Freezing one spin at a time: a lower bound for benzimidazole in the Hubbard model

The molecule is C₇H₆N₂, with the SMILES c1ccc2[nH]cnc2c1. Its nine heavy atoms, numbered in that order, have one π orbital each, and the 10 bonds are 1–2–…–9, 1–9 and 4–8. The Hamiltonian is H = −t Σ hᵢⱼ + Σ εᵢnᵢ + U Σ nᵢ↑nᵢ↓, where hᵢⱼ = Σσ (c†ᵢσ cⱼσ + h.c.) hops along a bond. Here t = 1 and U = 1, so energies are in units of t. The site energy εᵢ is −2 on nitrogen 5, −0.5 on nitrogen 7, and 0 elsewhere.

We bound E₀, the lowest energy of this finite lattice model with 10 π electrons, from below using only 9×9 matrices.

Bounds are rounded outwards (lower ones down, upper ones up), unless marked “about”. Gaps and percentages come from the printed numbers.

The Hückel levels are −2.961, −1.907, −1.500, −0.865, −0.710, 0.815, 1.147, 1.354 and 2.128, so 10 free electrons close a shell below a gap of 1.525. Minimizing the one-body part and the interaction separately gives about −14.89. From above, the best determinant found gives −12.9822 and a Lanczos vector of spin 0 over 15,876 determinants gives E₀ ≤ −13.1111, a correlation energy of 0.1289.

Every multiplet has a state with five electrons of each spin. Write H = H↑ + H↓, where H↑ has the up spins' one-body terms and half of the interaction. The down electrons don't move in H↑ (a Falicov–Kimball model), so its minimum is found by freezing them on five atoms, raising those by 0.5, and filling the lowest five levels. H↓ has the same minimum. There are 126 patterns, and all were bounded in interval arithmetic in <0.01 s. These are the lowest eight and the highest two. A bond is cut if just one of its ends holds a frozen electron.

frozen on | equivalent patterns | bonds cut | moving electrons there | energy ≥
{2, 4, 6, 8, 9} | 1 | 8 | 2.15 | −6.7969
{1, 3, 4, 6, 8} | 1 | 8 | 2.15 | −6.7968
{1, 2, 4, 6, 9} | 1 | 7 | 2.19 | −6.7873
{1, 2, 4, 6, 8} | 1 | 8 | 2.20 | −6.7859
{1, 2, 3, 6, 8} | 1 | 7 | 2.18 | −6.7839
{2, 3, 4, 6, 9} | 1 | 7 | 2.19 | −6.7835
{1, 3, 6, 8, 9} | 1 | 7 | 2.19 | −6.7808
{3, 4, 6, 8, 9} | 1 | 6 | 2.23 | −6.7761
{2, 3, 5, 7, 8} | 1 | 7 | 2.84 | −6.4657
{1, 5, 7, 8, 9} | 1 | 5 | 2.86 | −6.4623

With {2, 4, 6, 8, 9} frozen, the filled levels are −2.810, −1.659, −1.327, −0.679 and −0.322, and the next is 1.168. Before rounding, the filled levels add up to the table's first energy, so E₀ ≥ 2×(−6.7969) = −13.5938. That closes 73% of the distance from −14.89 to the upper bound and leaves 374% of the correlation energy.

Nothing yet makes the frozen and the moving electrons share one density, as the two spins do at Sᶻ = 0 in any multiplet. Adding Σ wᵢ(nᵢ↑ − nᵢ↓) to H↑ and subtracting it from H↓ leaves H unchanged, and keeps the halves mirror images. A moving electron now pays wᵢ and a frozen one −wᵢ. The table gives densities per spin and atom for the pattern above, each rounded on its own, and tuned values of w, with w₁ = 0.

atom | frozen | moving | trial state | w
1 | 0 | 0.61 | 0.51 | 0
2 | 1 | 0.43 | 0.51 | 0
3 | 0 | 0.62 | 0.52 | 0
4 | 1 | 0.44 | 0.50 | −0.02
5 | 0 | 0.89 | 0.84 | 0.15
6 | 1 | 0.34 | 0.45 | −0.05
7 | 0 | 0.73 | 0.64 | 0.06
8 | 1 | 0.50 | 0.52 | 0
9 | 1 | 0.44 | 0.51 | 0

lowest patterns now | bonds cut | filled levels' sum ≥ | Σw over the pattern | energy ≥
{1, 3, 5, 6, 8} | 9 | −6.4880 | 0.1 | −6.5880
{2, 4, 7, 8, 9} | 6 | −6.5467 | 0.04 | −6.5867
{1, 2, 3, 6, 8} | 7 | −6.6359 | −0.05 | −6.5859
{1, 3, 6, 7, 8} | 7 | −6.5759 | 0.01 | −6.5859
{1, 3, 6, 8, 9} | 7 | −6.6329 | −0.05 | −6.5829
{2, 4, 5, 7, 9} | 9 | −6.3928 | 0.19 | −6.5828

So E₀ ≥ 2×(−6.5880) = −13.1760, and the gap shrinks by 87%, to 50% of the correlation energy. For other electron numbers N the same steps give:

U | N | a lowest pattern at w = 0 | bonds cut | E₀ ≥ | with tuned w | E₀ ≤ (determinant)
1 | 8 | {2, 4, 6, 8} | 8 | −13.331 | −12.799 | −12.499
1 | 12 | {1, 2, 3, 4, 8, 9} | 2 | −10.833 | −10.379 | −10.143